Three pairs in 10 levels of a triaxial oscillator, with a repulsion that is offset near the Fermi level

A grain has 10 twofold levels at ε₁, …, ε₁₀ = 0, 1.6, 3.6, 4.1, 4.5, 6.1, 6.5, 8.1, 8.6, 9. With b_i† creating a pair in level i and n_i = b_i†b_i = 0 or 1, H = Σ 2ε_i n_i − Σ G_ij b_i†b_j, where G_ij = 0 if both i and j lie in 2…5, and −1.6 otherwise. Bound the lowest energy E of 6 electrons that are all paired (120 states).

Bounds are rounded outwards (lower ones down, upper ones up). Gaps come from the printed numbers.

The best single filling of three levels gives E ≤ 10.4 + 1.6 = 12. Second-order perturbation theory lowers that by 1.6²/6.6 + 1.6²/6.6 + 1.6²/7.4 + 1.6²/7.4 + … (17 terms) ≈ 3.954, to 8.046, which the bounds below show to be under E. ⟨H⟩ is linear in the positive matrix P_ij = ⟨b_i†b_j⟩ of trace 3, and a single pair's energies are ≥ −0.12, 2.98, 6.20, 7.78, …, so E ≥ 3·(−0.12) = −0.36. Yang's cap of 3·8/10 = 12/5 on P's eigenvalues gives E ≥ (12/5)·(−0.12) + (3/5)·2.98 ≥ 1.50.

Projected BCS gives E ≤ 9.379 and diagonalization gives E ≤ 8.432, a gain of 3.568 on the single filling, and gaps are shares of that. Minimizing ⟨H⟩ under more and more conditions that every state obeys (⪰ 0 marks a Gram matrix) gives lower bounds:
(1) P ⪰ 0, ⟨n_i⟩ ≤ 1 and Σ⟨n_i⟩ = 3 (55 moments, 20 ms): E ≥ 2.122, gap 177%. This optimum has |P(1,2)| = 1.00, above √((1 − ⟨n₁⟩)(1 − ⟨n₂⟩)) = √((1 − 1.00)(1 − 1.00)), which (2) forbids.
(2) Holes, ⟨b_i b_j†⟩ ⪰ 0 (55 moments, 30 ms): E ≥ 7.457, gap 27%.
(3) Positive density matrices for all 45 sets of two levels (100 moments, 0.1 s): E ≥ 7.457, no gain to these digits.
(4) ⟨n_i n_j⟩ ⪰ 0 and Σ_j ⟨n_i n_j⟩ = 3⟨n_i⟩ (100 moments, 0.2 s): E ≥ 8.099, gap 9.3%. This optimum violates (5), with the eigenvalue −0.0042 at k = 1.
(5) The 20 matrices ⟨m b_i†b_j + (1 − m) b_j b_i†⟩ ⪰ 0, with m = n_k or 1 − n_k and i, j ≠ k (100 moments, 0.2 s): E ≥ 8.102, gap 9.2%.
(6) Both halves of (5) separately, with Σ_(k≠i,j) ⟨n_k b_i†b_j⟩ = 2 P_ij for i ≠ j (460 moments, 0.4 s): E ≥ 8.284, gap 4.1%.
At (5), dropping (2) gives 8.038, (3) gives 7.542 and (4) gives 7.989.

Some of the moments at some of these optima (uncertified), beside the trial states':
optimum | (1) | (2) | (4) | (6) | projected BCS | diagonalization
⟨n₁⟩ | 1.00 | 0.73 | 0.90 | 0.90 | 0.94 | 0.91
⟨n₂⟩ | 1.00 | 0.60 | 0.87 | 0.87 | 0.86 | 0.88
⟨n₃⟩ | 0.43 | 0.52 | 0.55 | 0.55 | 0.52 | 0.54
⟨n₄⟩ | 0.28 | 0.48 | 0.29 | 0.30 | 0.32 | 0.30
⟨n₅⟩ | 0.21 | 0.43 | 0.19 | 0.20 | 0.22 | 0.20
⟨n₆⟩ | 0.03 | 0.09 | 0.07 | 0.06 | 0.05 | 0.05
⟨n₇⟩ | 0.02 | 0.07 | 0.06 | 0.05 | 0.04 | 0.05
⟨n₁₀⟩ | 0.01 | 0.03 | 0.02 | 0.02 | 0.02 | 0.02
P(3,1) | −0.65 | −0.36 | −0.15 | −0.16 | −0.14 | −0.15
P(3,2) | 0.65 | 0.44 | 0.18 | 0.17 | 0.22 | 0.17
P(3,4) | 0.34 | 0.50 | 0.36 | 0.35 | 0.33 | 0.33
P(3,5) | 0.30 | 0.46 | 0.29 | 0.28 | 0.29 | 0.27
P(3,10) | −0.07 | −0.11 | −0.09 | −0.08 | −0.08 | −0.08
P's top eigenvalue | 3.00 | 2.41 | 1.52 | 1.51 | 1.54 | 1.45

So E is 8.284 to 8.432, with the lower bound from step (6), whose own certificate isn't printed. Other sectors are bounded by separate runs of step (6) and of the trial states. With levels 3 and 4 blocked by single electrons (energy 3.6 + 4.1) and two pairs in the rest, the total is 11.117 to 11.120. Breaking that pair changes the energy by 2.685 to 2.836, against 0.5 without interaction. With levels 2 and 4 blocked by single electrons (energy 1.6 + 4.1) and two pairs in the rest, the total is 12.736 to 12.740. Breaking that pair changes the energy by 4.304 to 4.456, against 2.5 without interaction.